Keeping one direction of a positive remainder for a cubic potential in four dimensions

A particle in four dimensions has H = −∇² + V with V = 9r³ (ħ²/2m = 1). E₀ is its lowest energy. Compare V with a solvable potential, then improve that bound by the Cauchy–Schwarz inequality.

Bounds are rounded outwards (lower ones down, upper ones up). Percentages come from the rounded numbers as printed.

The ground state has no node, so work among radial states. Here ∇²ψ = ψ″ + 3ψ′/r, with weight r³.

With the Coulomb potential V₀ = −9/r, H₀ has levels eₙ = −81/(2n + 3)². It has φ = e^(−3r) at energy e₀ = −9 and a gap Δ = 144/25 above it. The remainder P = V − V₀ − 63/4 is nonnegative,
  r(V − V₀ − 63/4) = 9r⁴ − 63r/4 + 9 = 9(r² − 7/12)² + (21/2)(r − 3/4)² + 1/32 ≥ 0
and dropping it gives E₀ ≥ −9 + 63/4 = 27/4.

Keep instead P ≥ |Pφ⟩⟨Pφ|/⟨P⟩ and H₀ ≥ e₀ + Δ(1 − |φ⟩⟨φ|). Their sum exceeds e₀ by at least the lower eigenvalue δ of a 2 × 2 matrix on the span of φ and Pφ, with trace Δ + ⟨P²⟩/⟨P⟩ and determinant Δ⟨P⟩. Averaging over the normalized φ², ⟨rⁿ⁺¹⟩/⟨rⁿ⟩ = (n + 4)/6, so ⟨1/r²⟩ = 6, ⟨1/r⟩ = 2, ⟨r²⟩ = 5/9, ⟨r³⟩ = 5/9 and ⟨r⁶⟩ = 35/27. Then
  ⟨P⟩ = ⟨9r³ − 63/4 + 9/r⟩ = 5 − 63/4 + 18 = 29/4
  ⟨P²⟩ = ⟨81r⁶ − 567r³/2 + 162r² + 3969/16 − 567/(2r) + 81/r²⟩ = 105 − 315/2 + 90 + 3969/16 − 567 + 486 = 3273/16
  trace = 144/25 + (3273/16)/(29/4) = 98529/2900 and determinant = 1044/25
so E₀ ≥ 27/4 + δ = 27/4 + 98529/5800 − √((98529/5800)² − 1044/25) > 8.02. From above, φ itself gives E₀ ≤ 27/4 + 29/4 = 14.

The state ψ = e^(−a²r²/2) has ⟨rⁿ⁺²⟩/⟨rⁿ⟩ = (n + 4)/(2a²) and ⟨r⟩ = 3√π/(4a), and kinetic energy 2a². So ⟨H⟩ = 2a² + 135√π/(8a³), which has a minimum near a = 1.86, and a = 2 gives E₀ ≤ 8 + 135√π/64 < 11.74.

So 8.02 ≤ E₀ ≤ 11.74, a gap of 32% of the zero-point energy. Numerically (uncertified) E₀ ≈ 11.535. On the same scale the lower bounds 6.75 and 8.02 miss it by 41% and 30%, and the upper bounds 14.00 and 11.74 by 21% and 1.8%. The projection recovers 27% of what dropping P lost. Temple's inequality can't use this φ and this gap, because ⟨P⟩ ≥ Δ.